A Landau-level droplet of ten bosons at L = 42 with V₀ and V₂ repulsion: bounds from smaller clusters

Ten bosons in the plane are restricted to one Landau level, with orbitals of angular momentum 0, 1, 2, … and total angular momentum L = 42, which leaves 22,367 states. A pair of relative angular momentum m (even) has the energy V_m = 1 at m = 0, 0.5 at m = 2 and 0 beyond. Bound the least interaction energy E.

Bounds are rounded outwards (lower ones down, upper ones up), the certificate's constant down, and the first term of each S(x) up. Gaps come from the printed numbers.

The energy is Σ V_m n_m, where n_m ≥ 0 is the mean number of pairs with that m, so conditions on the n_m bound it from below. The m of the 45 pairs sum to 10/2 times the part of L that isn't in the centre of mass, so Σ m n_m ≤ 10·42/2 = 210, a mean m ≤ 14/3. That allows n₄ = 45, so it gives only E ≥ 0.

The guiding-centre structure factor at wave number √x is a mean square. Averaged over directions, that says S(x) = 5 exp(x/2) + Σ n_m L_m(x) ≥ 0, with Laguerre's L_m. With the first term rounded up, that optimum has S(0.8) ≈ 7.46 + 45·(−0.604) ≈ −19.7. Imposing it at 19 points up to x = 5 gives 7.80, at n₀ ≈ 7.80, n₄ ≈ 29.42, n₁₀ ≈ 0.531 and n₁₂ ≈ 7.25 (rounded afterwards). The rounded certificate is V_m ≥ 0.5045 − 0.05367 m + 0.1705 L_m(0.7) + 0.3249 L_m(0.8) for m = 0, 2, …, 42, so E ≥ 45·0.5045 − 0.05367·210 − 0.1705·7.1 − 0.3249·7.46 ≥ 7.79. The unrounded certificate, which isn't printed, proves the stronger 7.80.

Clusters give another bound. Let e_k(M) be the least energy of k particles with angular momentum M. Any k of the ten have the same energy per pair as the whole, and a mean internal M ≤ 42(k − 1)/9, so the lower convex hull of e_k over all M ≤ 42 bounds that energy. Only M near the mean are listed, but the hull also takes in the others, bounded by diagonalization or by the hull for k − 1.
k = 3, mean M ≤ 28/3: for M = 5 to 14, e₃ ≥ 1.125, 0.75, 0.7499, 0.7499, 0.2078, 0.2078, 0.2078, 0, 0, 0. The hull rests on M = 9 and 12, so E ≥ (45/3)·[(8/9)·0.2078 + (1/9)·0] ≥ 2.77.
k = 4, mean M ≤ 14: for M = 9 to 19, e₄ ≥ 1.9999, 1.5463, 1.4878, 1.1506, 1.1506, 0.9948, 0.9948, 0.5389, 0.5389, 0.5354, 0.5354. The hull rests on M = 12 and 16, so E ≥ (45/6)·[(1/2)·1.1506 + (1/2)·0.5389] ≥ 6.33.
k = 5, mean M ≤ 56/3: for M = 14 to 23, e₅ ≥ 2.7419, 2.4804, 2.2958, 2.1061, 1.8667, 1.8667, 1.5881, 1.5522, 1.3693, 1.2791. The hull rests on M = 18 and 20, so E ≥ (45/10)·[(2/3)·1.8667 + (1/3)·1.5881] ≥ 7.98.

From above, the best single configuration, in the orbitals 0⁴ 7⁶ (exponents are occupations), has n₀, n₂, …, n₁₄ ≈ 9.52, 9.57, 14.51, 3.91, 1.28, 1.38, 1.69, 3.14 and, from all its unrounded n_m, E ≤ 14.31. Diagonalization gives 8.34, 5.24, 14.59, 7.80, 3.75, 1.96, 1.65, 1.02 and E ≤ 10.97.
bound | largest matrix | E ≥ | gap/10.97 | time
pairs | 1 | 0.00 | 100% | –
pairs and S(x) | 1 | 7.80 | 29% | 10 ms
k = 3 | 24 | 2.77 | 75% | 10 ms
k = 4 | 94 | 6.33 | 42% | 10 ms
k = 5 | 748 | 7.98 | 27% | 0.4 s

For L = 39 to 44, the best of these methods, rerun at each L, put E in [8.96, 11.82], [8.58, 11.42], [8.26, 11.27], [7.98, 10.97], [7.70, 10.70], [7.42, 10.42].